Classical spins with Kitaev and off-diagonal terms on the checkerboard lattice, with J₁, K₁, Γ₁, J₂ and J₃

The infinite checkerboard lattice consists of the integer points (x, y) with x + y odd, with metric R² = x² + y². Only symmetries that also keep the grid of points with x and y both even count. Each site has a classical unit vector S in three dimensions, and each pair of class 1 has the energy J₁ S·S′ + K₁ S_γS′_γ − Γ₁ n_αn_β(S_αS′_β + S_βS′_α), each pair of class 2 has the energy J₂ S·S′ and each pair of class 3 has the energy J₃ S·S′. For the separation (x, y) from S to S′, n is the shortest integer vector along (x, y, 0), γ is the axis on which n vanishes, and α, β are the axes on which n is not zero.

class | R² | example | pairs per site
1 | 2 | (1,0) to (0,1) | 2
2 | 4 | (−1,0) to (1,0) | 1
3 | 8 | (−1,0) to (1,2) | 2

Bound the ground-state energy per site, E₀, for (J₁, K₁, Γ₁, J₂, J₃) = (4, −1, −5, −1, 1), (1, 2, −3, 2, 1), (−3, 5, 5, 2, −1) and (−1, 4, −1, 2, 1).

Lower bounds given as decimals are rounded down. Gaps come from the printed bounds.

The Luttinger–Tisza method relaxes |S| = 1 on every site to ⟨|S|²⟩ = 1 on average. The energy is then a quadratic form in Fourier modes, so E₀ ≥ min λ(k), where λ is the lowest eigenvalue of Λ = ½ Σ M e^(ik·r), summed over the separations r from one sublattice to another, with M the matrix of a bond S·MS′. Here k·r = ux + vy, and the sublattices are those of (0,1) and (1,0). The nonzero upper entries are
Λ(1x,1x) = Λ(1y,1y) = Λ(1z,1z) = J₂ cos 2v + 2J₃ cos 2u cos 2v
Λ(1x,2x) = Λ(1y,2y) = 2J₁ cos u cos v
Λ(1x,2y) = Λ(1y,2x) = 2Γ₁ sin u sin v
Λ(1z,2z) = 2J₁ cos u cos v + 2K₁ cos u cos v
Λ(2x,2x) = Λ(2y,2y) = Λ(2z,2z) = J₂ cos 2u + 2J₃ cos 2u cos 2v

Symmetric points of the zone, with some exact eigenvalues, are:
k₁ = (0°, 0°): J₂ + 2J₃ − 2J₁ − 2K₁, J₂ + 2J₃ − 2J₁ (×2), 2J₁ + J₂ + 2J₃ (×2), 2J₁ + 2K₁ + J₂ + 2J₃
k₂ = (90°, 0°): −J₂ − 2J₃ (×3), J₂ − 2J₃ (×3)
k₃ = (90°, 90°): 2J₃ − 2Γ₁ − J₂ (×2), 2J₃ − J₂ (×2), 2Γ₁ − J₂ + 2J₃ (×2)

For (4, −1, −5, −1, 1), the largest singular value of M is 9 in class 1, 1 in class 2 and 1 in class 3, so term by term E₀ ≥ −2·9 − 1 − 2·1 = −21.
In floating point, λ = −7, −3, −7 at the symmetric points. The least found is −9, at k = (45°, 45°). A grid of N steps along each reciprocal period misses at most B(2π/N)²/8, where B sums bounds on Λ's second derivatives in those phases. With B = 15, the grids N = 8, 64, 8192 (refined only where needed, in interval arithmetic) each have the least λ = −9, and so prove E₀ ≥ −10.2, −9.019, −9.0001, in 0.1 s.
Collinear spins with periods (2,2), (4,−4), pointing along [−1,−1,0] at (1,0), (0,1), (3,0), (0,3); [1,1,0] at (2,1), (1,2), (5,0), (4,1), have energies per site, coupling by coupling, of (−4, 0, −5, 0, 0) and E = −9. So −9.0001 ≤ E₀ ≤ −9. Relative to the size of the upper bound, the gaps were 133% (terms) and 0.0011% (Luttinger–Tisza, all from the grid and rounding).

For (1, 2, −3, 2, 1), the largest singular value of M is 4 in class 1, 2 in class 2 and 1 in class 3, so term by term E₀ ≥ −2·4 − 2 − 2·1 = −12.
Here λ = −2, −4, −6 at the symmetric points. The least found is −6, at k₃. With B = 12, the grids N = 8, 64, 8192 each have the least λ = −6, and so prove E₀ ≥ −6.93, −6.015, −6.0001, in 0.5 s.
Coplanar spins with periods (2,2), (2,−2), pointing along [0,1,0] at (1,0); [1,0,0] at (0,1); [0,−1,0] at (3,0); [−1,0,0] at (2,1), have energies (0, 0, −6, −2, 2) and E = −6. So −6.0001 ≤ E₀ ≤ −6. The gaps were 100% (terms) and 0.0017% (Luttinger–Tisza, all from the grid and rounding).

For (−3, 5, 5, 2, −1), the largest singular value of M is 8 in class 1, 2 in class 2 and 1 in class 3, so term by term E₀ ≥ −2·8 − 2 − 2·1 = −20.
Here λ = −6, 0, −14 at the symmetric points. The least found is −14, at k₃. With B = 16, the grids N = 8, 64, 8192 each have the least λ = −14, and so prove E₀ ≥ −15.3, −14.020, −14.0001.
Coplanar spins with periods (2,2), (2,−2), pointing along [0,−1,0] at (1,0); [1,0,0] at (0,1); [0,1,0] at (3,0); [−1,0,0] at (2,1), have energies (0, 0, −10, −2, −2) and E = −14. So −14.0001 ≤ E₀ ≤ −14. The gaps were 43% (terms) and 0.00071% (Luttinger–Tisza, all from the grid and rounding).

For (−1, 4, −1, 2, 1), the largest singular value of M is 3 in class 1, 2 in class 2 and 1 in class 3, so term by term E₀ ≥ −2·3 − 2 − 2·1 = −10.
Here λ = −2, −4, −2 at the symmetric points. The least found is −4.0263, at k = (76.1°, 0°). With B = 11, the grids N = 8, 64, 8192 have the least λ = −4, −4.0263, −4.0263, and so prove E₀ ≥ −4.85, −4.040, −4.0264, in 0.1 s. The eigenvector there would need |S|² = (0.21, 1.79) on the sublattices.
Collinear spins with periods (4,0), (0,4), pointing along [0,−1,0] at (1,0), (0,1), (2,1), (1,2); [0,1,0] at (3,0), (0,3), (3,2), (2,3), have energies (0, 0, 0, −2, −2) and E = −4. So −4.0264 ≤ E₀ ≤ −4. The gaps were 150% (terms) and 0.66% (Luttinger–Tisza).